Five pairs in 10 evenly spaced levels, with repulsive pairing

A grain has 10 twofold levels at ε₁, …, ε₁₀ = 0, 1, …, 9. With b_i† creating a pair in level i and n_i = b_i†b_i = 0 or 1, H = Σ 2ε_i n_i − Σ G_ij b_i†b_j, where G_ij = −0.5 for all i and j. Bound the lowest energy E of 10 electrons that are all paired (252 states).

Bounds are rounded outwards (lower ones down, upper ones up). Gaps come from the printed numbers.

The best single filling of five levels gives E ≤ 20 + 2.5 = 22.5. Second-order perturbation theory lowers that by 0.5²/2 + 0.5²/4 + 0.5²/4 + 0.5²/6 + … (25 terms) ≈ 0.807, to 21.693, which the bounds below show to be under E. ⟨H⟩ is linear in the positive matrix P_ij = ⟨b_i†b_j⟩ of trace 5, and a single pair's energies are ≥ 0.28, 2.32, 4.35, 6.38, …, so E ≥ 5·0.28 = 1.40. Yang's cap of 5·6/10 = 3 on P's eigenvalues gives E ≥ 3·0.28 + 2·2.32 ≥ 5.48.

Projected BCS gives E ≤ 21.9953 and diagonalization gives E ≤ 21.9767, a gain of 0.5233 on the single filling, and gaps are shares of that. Minimizing ⟨H⟩ under more and more conditions that every state obeys (⪰ 0 marks a Gram matrix) gives lower bounds:
(1) P ⪰ 0, ⟨n_i⟩ ≤ 1 and Σ⟨n_i⟩ = 5 (55 moments, 10 ms): E ≥ 19.9999, gap 378%. This optimum has |P(3,4)| = 0.37, above √((1 − ⟨n₃⟩)(1 − ⟨n₄⟩)) = √((1 − 1.00)(1 − 1.00)), which (2) forbids.
(2) Holes, ⟨b_i b_j†⟩ ⪰ 0 (55 moments, 20 ms): E ≥ 21.9715, gap 0.99%.
(3) Positive density matrices for all 45 sets of two levels (100 moments, 90 ms): E ≥ 21.9715, no gain to these digits.
(4) ⟨n_i n_j⟩ ⪰ 0 and Σ_j ⟨n_i n_j⟩ = 5⟨n_i⟩ (100 moments, 90 ms): E ≥ 21.9715, no gain to these digits.
(5) The 20 matrices ⟨m b_i†b_j + (1 − m) b_j b_i†⟩ ⪰ 0, with m = n_k or 1 − n_k and i, j ≠ k (100 moments, 0.1 s): E ≥ 21.9715, no gain to these digits.
(6) Both halves of (5) separately, with Σ_(k≠i,j) ⟨n_k b_i†b_j⟩ = 4 P_ij for i ≠ j (460 moments, 0.2 s): E ≥ 21.9738, gap 0.55%.
At (5), dropping (2) gives 21.9363, (3) gives 21.9715 and (4) gives 21.9715.

Some of the moments at some of these optima (uncertified), beside the trial states':
optimum | (1) | (2) | (4) | (6) | projected BCS | diagonalization
⟨n₁⟩ | 1.00 | 1.00 | 1.00 | 1.00 | 1.00 | 1.00
⟨n₂⟩ | 1.00 | 0.99 | 0.99 | 0.99 | 0.99 | 0.99
⟨n₃⟩ | 1.00 | 0.99 | 0.99 | 0.99 | 0.99 | 0.99
⟨n₄⟩ | 1.00 | 0.99 | 0.99 | 0.99 | 0.99 | 0.99
⟨n₅⟩ | 1.00 | 0.97 | 0.97 | 0.97 | 0.98 | 0.97
⟨n₆⟩ | 0.00 | 0.03 | 0.03 | 0.03 | 0.02 | 0.03
⟨n₇⟩ | 0.00 | 0.01 | 0.01 | 0.01 | 0.01 | 0.01
⟨n₈⟩ | 0.00 | 0.01 | 0.01 | 0.01 | 0.01 | 0.01
⟨n₉⟩ | 0.00 | 0.01 | 0.01 | 0.01 | 0.01 | 0.01
⟨n₁₀⟩ | 0.00 | 0.004 | 0.004 | 0.004 | 0.004 | 0.004
P(5,1) | −0.34 | 0.01 | 0.01 | 0.01 | 0.01 | 0.01
P(5,4) | −0.19 | 0.02 | 0.02 | 0.02 | 0.02 | 0.02
P(5,6) | 0.00 | −0.15 | −0.15 | −0.14 | −0.09 | −0.14
P(5,7) | 0.00 | −0.08 | −0.08 | −0.08 | −0.07 | −0.07
P(5,10) | 0.00 | −0.03 | −0.03 | −0.03 | −0.04 | −0.03
P's top eigenvalue | 1.39 | 1.08 | 1.08 | 1.08 | 1.07 | 1.08

So E is 21.9738 to 21.9767, with the lower bound from step (6), whose own certificate isn't printed. Other sectors are bounded by separate runs of step (6) and of the trial states. With levels 5 and 6 blocked by single electrons (energy 4 + 5) and four pairs in the rest, the total is 22.7155 to 22.7164. Breaking that pair changes the energy by 0.7388 to 0.7426, against 1 without interaction. With levels 4 and 6 blocked by single electrons (energy 3 + 5) and four pairs in the rest, the total is 23.6921 to 23.6932. Breaking that pair changes the energy by 1.7154 to 1.7194, against 2 without interaction.